A donor with three different masses

The masses along x, y and z are 1, 4 and 10. In effective atomic units H = ½p_x² + 0.125p_y² + 0.05p_z² − 1/r. Enclose E, the second level with odd parity under x → −x, even parity under y → −y and even parity under z → −z, in the 3D continuum.

Bounds are rounded outwards (lower ones down, upper ones up). Gaps and percentages come from the printed numbers.

Lowering every inverse mass to 0.1 leaves a Coulomb level with n = 3, so E ≥ −1/(2·0.1·3²) ≥ −0.5556.

To prove E ≥ ε, show that H − ε has at most one negative eigenvalue. For a share t of the kinetic energy, write H − ε = [t(p² + λ²)/2 − 1/r] + W. The bracket is diagonal in the Sturmians, which are Coulomb functions with the common exponent λ and ⟨1/r⟩ = 1. Its entries are tλn − 1, with n = radial nodes + ℓ + 1, so only the first few are negative. W is a sum of squares ‖Xψ‖². Projecting each Xψ on a few Sturmians can only lower it, and leaves a finite matrix (Bazley–Fox).

Take t = 0.1, λ = 1.8 and ε = −0.1621, so that W = 0.45p_x² + 0.075p_y² + 0.0001. Drop the last term, which is positive. Let c₁ to c₈ be ψ's coefficients on (nℓ, abs(m)) = (2p, 1), (3p, 1), (4p, 1), (4f, 3), (4f, 1), (5p, 1), (5f, 3), (5f, 1). The bracket is nonnegative on all others, and on these it gives
  −0.64c₁² − 0.46c₂² − 0.28c₃² − 0.28c₄² − 0.28c₅² − 0.1c₆² − 0.1c₇² − 0.1c₈².
Projected on n ≤ 4, the term in p_x² adds
  0.9514(c₁ + (33/74)c₂ − (8√10/185)c₃ − (18/37)c₄ + 0.3768c₅ − (6√5/185)c₆ − (9√2/74)c₇ + (9√30/370)c₈)²
  + 1.084(c₂ + (7√10/55)c₃ + (1/33)c₄ − (√15/165)c₅ − (4√5/55)c₆ − (3√2/11)c₇ + (3√30/55)c₈)²
  + 0.9278(c₃ + (√10/42)c₄ − (√6/42)c₅ + (√2/2)c₆ + (2√5/21)c₇ − (2√3/21)c₈)²
  + 0.4629(c₄ + (√2/4)c₇)²
  + 0.4629(c₅ + (√2/4)c₈)²
  + 0.4050(c₆)²
  + 0.4050(c₇)²
  + 0.4050(c₈)².
The term in p_y² adds
  0.05143(c₁ + (3/8)c₂ − (√10/10)c₃ + (3/2)c₄ + (√15/10)c₅ − (3√5/40)c₆ + (3√2/8)c₇ + (√30/40)c₈)²
  + 0.05063(c₂ − (√5/5)c₆ + √2 c₇ + (√30/15)c₈)².
The sum has the diagonal 0.363, 0.871, 0.846, 0.530, 0.329, 0.814, 0.710, 0.509. Eliminating c₈ down to c₁ gives the pivots 0.509, 0.666, 0.725, 0.238, 0.342, 0.325, −0.160, 0.216. With only one negative pivot, E ≥ −0.1621.

Now every square is projected on n ≤ N + 1 and ℓ ≤ max ℓ + 1. The upper bound is Rayleigh–Ritz's on n ≤ N, with its own λ, and both are checked in interval arithmetic.
N | max ℓ | functions | λ | t | lower | upper | gap/binding | seconds, given λ
3 | 2 | 2 | 1.8 | 0.097 | −0.159 | −0.082 | 0.66 | 0.07
4 | 3 | 5 | 1.7 | 0.099 | −0.146 | −0.091 | 0.47 | 0.07
6 | 5 | 14 | 1.5 | 0.099 | −0.129 | −0.1084 | 0.18 | 0.08
8 | 7 | 30 | 1.5 | 0.099 | −0.1202 | −0.1146 | 0.048 | 0.08
11 | 10 | 70 | 1.5 | 0.099 | −0.11799 | −0.11677 | 0.010 | 0.1
15 | 11 | 154 | 1.5 | 0.099 | −0.11761 | −0.11733 | 0.0024 | 0.2
21 | 13 | 336 | 1.5 | 0.099 | −0.117518 | −0.117457 | 5.2e-4 | 0.5
29 | 16 | 672 | 1.5 | 0.099 | −0.117500 | −0.117485 | 1.3e-4 | 2
The binding energy obeys 0.117485 ≤ −E ≤ 0.117500, and relative gaps use its lower end. The earlier lower bounds fall short of the best upper one by 373% (heaviest mass) and 38% (the worked projection).

At N = 15 and ε = −0.11761, W = 0.4505p_x² + 0.0755p_y² + 0.0005p_z² + 0.006235. Without the term in p_x², the bound is −0.47; without p_y², the bound is −0.136; without p_z², the bound is −0.11790.

Keeping only the lowest angular momenta, at N = 15 and the same λ, with t searched afresh:
max ℓ | its weight in ψ at N = 29 (uncertified) | lower | upper
1 | 0.6768 | none found | −0.082
3 | 0.2054 | −0.140 | −0.102
5 | 0.0839 | −0.1242 | −0.1114
7 | 0.0254 | −0.1192 | −0.1155
9 | 0.0065 | −0.11791 | −0.11692

The best Ritz function's moments (uncertified) are ⟨1/r⟩ ≈ 0.235, ⟨x²⟩ ≈ 24.4, ⟨y²⟩ ≈ 4.28, ⟨z²⟩ ≈ 6.68, ⟨p_x²⟩ ≈ 0.145, ⟨p_y²⟩ ≈ 0.131 and ⟨p_z²⟩ ≈ 0.572.

Other levels, bounded the same way:
sector | level | lower | upper | level − E ≥ | ≤
even in x, even in y, even in z | 1 | −1.50920 | −1.50889 | −1.39172 | −1.39139
even in x, even in y, odd in z | 1 | −0.56261 | −0.56256 | −0.44513 | −0.44506
even in x, odd in y, even in z | 1 | −0.41203 | −0.41198 | −0.29455 | −0.29448
odd in x, even in y, even in z | 1 | −0.22523 | −0.22522 | −0.10775 | −0.10772

Varying the mass along z:
mass along z | binding at least | at most
3 | 0.09096 | 0.09097
7 | 0.10795 | 0.10796
10 | 0.11748 | 0.11750
14 | 0.12744 | 0.12772